Two-electron density-matrix bounds for bromoallene (H₂CCCHBr) with C3–Br at 2.3 Å, (8e, 8o)

The model geometry is Cs, with these bond lengths in Å: C1–C2 1.31; C2–C3 1.31; C3–Br 1.89; C1–H1, C1–H2 1.09; C3–H3 1.09. Angles: C1–C2–C3 180°, Br–C3–C2 123°, H1–C1–C2 121°, H3–C3–C2 123°. Dihedrals: H1–C1–C3–Br −90°, H3–C3–C1–H1 90°. From there C3–Br is set to 2.3 Å, the pieces moving rigidly. H is the Coulomb Hamiltonian of 8 electrons in the 8 natural orbitals of a ¹A′ CASSCF/def2-SVP solution, with 24 inner orbitals (18 a′, 6 a″) kept full. This finite model is defined by its integrals in double precision, and its lower bounds say nothing about the continuum.

Orbitals (Cs labels; main atomic weights):
1 (a′): σ(C2–C3); C3 2p 33%, C2 2p 30%, C2 2s 20%
2 (a″): π(C2–C3); C3 2p 54%, C2 2p 45%
3 (a′): π(C–C); C2 2p 29%, C3 2p 26%, Br 4p 22%
4 (a′): mixed; Br 4p 37%, C1 2p 33%, C2 2p 19%
5 (a′): σ*(C3–Br); C1 2p 30%, Br 4p 30%, C3 2p 20%
6 (a″): π*(C2–C3); C2 2p 50%, C3 2p 45%
7 (a′): π*(C–C); C2 2p 38%, C3 2p 21%, C1 2p 20%
8 (a′): σ*(C2–C3); C2 2s 35%, C3 2p 28%, C3 2s 19%

The determinant Φ with occupations |22220000⟩ lies at −2687.2494 hartree. E is H's lowest singlet eigenvalue, in millihartree (mEh) from there, and −E will be called the correlation energy. How closely does each positivity condition bound E, and what does it forbid?

Energy bounds are rounded outwards (lower ones down, upper ones up). The gaps and percentages that follow come from the printed numbers, and are rounded down where marked ≥.

⟨H⟩ is linear in the one- and two-electron density matrices (the moments), so its minimum under conditions that every state obeys is a lower bound, here certified in interval arithmetic. The minimizing moments are called the optimum. With annihilators a, occupations n = a†a and their total N, ⟨B†B⟩ ≥ 0 for any linear combination B of monomials aa (D), a†a† (Q) or a†a (G). For aaa (T1) or a†aa (T2), the three-electron terms cancel in ⟨B†B + BB†⟩ ≥ 0. The moments are spin-invariant, and obey the sum rules ⟨X(N − 8)⟩ = ⟨XS_z⟩ = 0 for X = 1 or a†a. So the 8 electrons form 10 singlet and 18 triplet pairs, as do the 8 holes. The 616 distinct moments fill blocks of these sizes.
operators | A′ | A″
D, Q, spin 0 | 24 | 12
D, Q, spin 1 | 16 | 12
G, spin 0 | 40 | 24
G, spin 1 | 40 | 24
T1, spin 1/2 | 94 | 74
T1, spin 3/2 | 26 | 30
T2, spin 1/2 | 288 | 224
T2, spin 3/2 | 120 | 104

H couples Φ by V = 127 mEh to a function with occupations |22111010⟩ that lies Δ = 973 above it, so those two alone reach about Δ/2 − √(V² + Δ²/4) = −16. Full CI (924 ¹A′ functions) gives a state Ψ with the leading weights |22220000⟩ 0.868, |22111010⟩ 0.031, |22202000⟩ 0.029, |20220200⟩ 0.023, |22022000⟩ 0.0089, |11220101⟩ 0.0075 and occupations 1.981, 1.927, 1.924, 1.891, 0.121, 0.072, 0.064, 0.018. Ψ proves E ≤ −127.781 and is numerically exact, so a lower bound's gap to that is its own slack. Among cheaper upper bounds, CISD (87 functions) gives −116.4, CISDT (299 functions) gives −117.5 and CISDTQ (625 functions) gives −127.39.

In the ladder, Pauli caps each spin orbital at one electron. An eigenvalue is the least value of a condition's mean square over B with coefficients of norm 1, and the last column has those below −10⁻⁵ of the next two conditions, at each optimum.
conditions | E ≥ | gap | gap over −E | seconds | eigenvalues
D | −3575 | 3447.219 | 2698% | 0.1 | Q −3.0, G −12
D+Pauli | −2553 | 2425.219 | 1898% | 0.09 | Q −1.0, G −4.8
DQ | −1084 | 956.219 | 748% | 0.1 | G −2.6, T1 −0.50
DG | −151.3 | 23.519 | 18% | 0.2 | Q −0.064, T1 −0.062
DQG | −144.52 | 16.739 | 13% | 0.2 | T1 −0.012, T2 −0.018
DQG+T1 | −133.36 | 5.579 | 4.4% | 0.5 | T2 −0.0048
DQG+T2 | −128.599 | 0.818 | 0.64% | 3.4 | T1 −0.00013
DQG+T1+T2 | −128.589 | 0.808 | 0.63% | 3.7 | –

D alone lets orbital 1 [σ(C2–C3)] hold 3.83 electrons, and Pauli closes 30% of the D gap.

The D+Pauli optimum violates Q, for example on orbital 1 [σ(C2–C3)]. For B = a†₁↑a†₁↓, B†B = (1−n₁↑)(1−n₁↓) = 1 − n₁↑ − n₁↓ + n₁↑n₁↓ has the mean 0.003 in Ψ, but −0.978 in that optimum. In all, Q closes 61% of the D+Pauli gap. Imposing this inequality alone gives E ≥ −2375, or 12% of the gain from Q.

The DQ optimum violates G, for example on orbitals 1 [σ(C2–C3)], 4 [mixed], 5 [σ*(C3–Br)] and 8 [σ*(C2–C3)]. Take B₁ = a†₅↑a₁↓ and B₂ = a†₄↑a₈↓.
rounded mean of | Ψ | DQ
B₁†B₁ = n₁↓(1−n₅↑) = n₁↓ − n₁↓n₅↑ | 0.931 | 0.144
B₂†B₂ = (1−n₄↑)n₈↓ = n₈↓ − n₄↑n₈↓ | 0.001 | −0.109
B₁†B₂ = a†₁↓a₅↑a†₄↑a₈↓ = a†₁↓a†₄↑a₈↓a₅↑ | −0.008 | 0.376
The last column's −0.109 for B₂ is already impossible, and the cross term makes it worse. For B = B₁ − B₂, ⟨B†B⟩ = 0.144 − 0.109 − 2×0.376 = −0.717, against 0.948 in Ψ. In all, G closes 98% of the DQ gap. Imposing this 2×2 block alone gives E ≥ −1048, or 3.8% of the gain from G. All of G on these 4 orbitals gives E ≥ −999, or 9.0% of that gain.

The DG optimum violates Q, for example on orbitals 1 [σ(C2–C3)], 4 [mixed] and 5 [σ*(C3–Br)]. Take B₁ = a†₅↑a†₅↓, B₂ = a†₄↑a†₄↓ and B₃ = a†₁↑a†₁↓.
rounded mean of | Ψ | DG
B₁†B₁ = (1−n₅↑)(1−n₅↓) = 1 − n₅↑ − n₅↓ + n₅↑n₅↓ | 0.920 | 0.908
B₂†B₂ = (1−n₄↑)(1−n₄↓) = 1 − n₄↑ − n₄↓ + n₄↑n₄↓ | 0.036 | 0.043
B₃†B₃ = (1−n₁↑)(1−n₁↓) = 1 − n₁↑ − n₁↓ + n₁↑n₁↓ | 0.003 | 0.005
B₁†B₂ = a₅↓a₅↑a†₄↑a†₄↓ = a†₄↑a†₄↓a₅↓a₅↑ | −0.168 | −0.199
B₁†B₃ = a₅↓a₅↑a†₁↑a†₁↓ = a†₁↑a†₁↓a₅↓a₅↑ | −0.013 | −0.092
B₂†B₃ = a₄↓a₄↑a†₁↑a†₁↓ = a†₁↑a†₁↓a₄↓a₄↑ | 0.003 | −0.004
For B = B₁ + 3B₂ + 3B₃, the last column gives ⟨B†B⟩ = 0.908 + 9×0.043 + 9×0.005 − 6×0.199 − 6×0.092 − 18×0.004 = −0.478, against 0.239 in Ψ. In all, Q closes 29% of the DG gap. Imposing this 3×3 block alone gives E ≥ −150.6, or 10% of the gain from Q. All of Q on these 3 orbitals gives E ≥ −150.5, or 12% of that gain.

The DQG optimum violates T1, for example on orbitals 2 [π(C2–C3)], 4 [mixed], 5 [σ*(C3–Br)] and 6 [π*(C2–C3)]. Take B₁ = a₅↑a₂↓a₂↑ and B₂ = a₆↑a₄↓a₂↑ (braces are anticommutators).
rounded mean of | Ψ | DQG
{B₁†, B₁} = n₂↑n₂↓n₅↑ + (1−n₂↑)(1−n₂↓)(1−n₅↑) = 1 − n₂↑ − n₂↓ − n₅↑ + n₂↑n₂↓ + n₂↑n₅↑ + n₂↓n₅↑ | 0.081 | 0.077
{B₂†, B₂} = n₂↑n₄↓n₆↑ + (1−n₂↑)(1−n₄↓)(1−n₆↑) | 0.003 | 0.002
{B₁†, B₂} = [n₂↑ + (1−n₂↑)]a†₂↓a†₅↑a₆↑a₄↓ = a†₂↓a†₅↑a₆↑a₄↓ | −0.012 | −0.024
In the last column the cross term's size exceeds the Cauchy–Schwarz limit √(0.077×0.002) = 0.012. For B = B₁ + 3B₂, ⟨B†B + BB†⟩ = 0.077 + 9×0.002 − 6×0.024 = −0.049, against 0.036 in Ψ. In all, T1 closes 67% of the DQG gap. Imposing this 2×2 block alone gives E ≥ −144.43, or 0.8% of the gain from T1. All of T1 on these 4 orbitals gives E ≥ −144.24, or 2.5% of that gain.

The DQG optimum violates T2, for example on orbitals 2 [π(C2–C3)], 3 [π(C–C)], 4 [mixed], 5 [σ*(C3–Br)] and 7 [π*(C–C)]. Take B₁ = a†₂↓a₇↑a₄↑ and B₂ = a†₂↓a₅↑a₃↑.
rounded mean of | Ψ | DQG
{B₁†, B₁} = (1−n₂↓)n₄↑n₇↑ + n₂↓(1−n₄↑)(1−n₇↑) = n₂↓ − n₂↓n₄↑ − n₂↓n₇↑ + n₄↑n₇↑ | 0.0379 | 0.0407
{B₂†, B₂} = (1−n₂↓)n₃↑n₅↑ + n₂↓(1−n₃↑)(1−n₅↑) | 0.0128 | 0.0025
{B₁†, B₂} = [(1−n₂↓) + n₂↓]a†₄↑a†₇↑a₅↑a₃↑ = a†₄↑a†₇↑a₅↑a₃↑ | −0.0180 | −0.0167
In the last column the cross term's size exceeds the Cauchy–Schwarz limit √(0.0407×0.0025) = 0.0101. For B = B₁ + 2B₂, ⟨B†B + BB†⟩ = 0.0407 + 4×0.0025 − 4×0.0167 = −0.0161, against 0.0171 in Ψ. In all, T2 closes 95% of the DQG gap. Imposing this 2×2 block alone gives E ≥ −144.49, or 0.2% of the gain from T2. All of T2 on these 5 orbitals gives E ≥ −142.29, or 14% of that gain.

T2 closes 86% of the DQG+T1 gap. Its eigenvalue −0.0048 at that optimum belongs to B = 0.60 n₆↑a₂↑ + 0.38 n₆↓a₂↑ + 0.22 a†₆↓a₆↑a₂↓ + 0.20 n₈↑a₂↑ − 0.19 a†₂↓a₆↓a₆↑ + …

The optima's moments, here and above, are uncertified. In this selection, n with no arrow counts both spins, and S is an orbital's spin.
rounded mean of | Ψ | DQG+T1+T2 | DQG+T1 | DQG | DQ
n₁ | 1.981 | 1.980 | 1.978 | 1.977 | 1.411
n₂ | 1.927 | 1.926 | 1.916 | 1.907 | 1.399
n₃ | 1.924 | 1.923 | 1.922 | 1.919 | 1.225
n₄ | 1.891 | 1.890 | 1.886 | 1.874 | 0.931
n₅ | 0.121 | 0.124 | 0.135 | 0.140 | 1.115
n₆ | 0.072 | 0.074 | 0.077 | 0.087 | 0.601
n₇ | 0.064 | 0.066 | 0.067 | 0.074 | 0.724
n₈ | 0.018 | 0.019 | 0.019 | 0.023 | 0.595
a†₅↑a†₅↓a₄↓a₄↑ | −0.168 | −0.169 | −0.170 | −0.186 | 0.012
a†₆↑a†₆↓a₂↓a₂↑ | −0.156 | −0.157 | −0.161 | −0.159 | −0.335
a†₅↑a†₅↓a₃↓a₃↑ | −0.094 | −0.094 | −0.097 | −0.100 | 0.023
S₃·S₄ | −0.022 | −0.022 | −0.020 | −0.017 | 0.073
S₃·S₅ | −0.010 | −0.010 | −0.012 | −0.014 | −0.066

So −128.589 ≤ E ≤ −127.781. CISD provably holds at least 116.4/144.52 ≥ 80.5% of the correlation energy by DQG, and 116.4/128.589 ≥ 90.5% by DQG+T1+T2.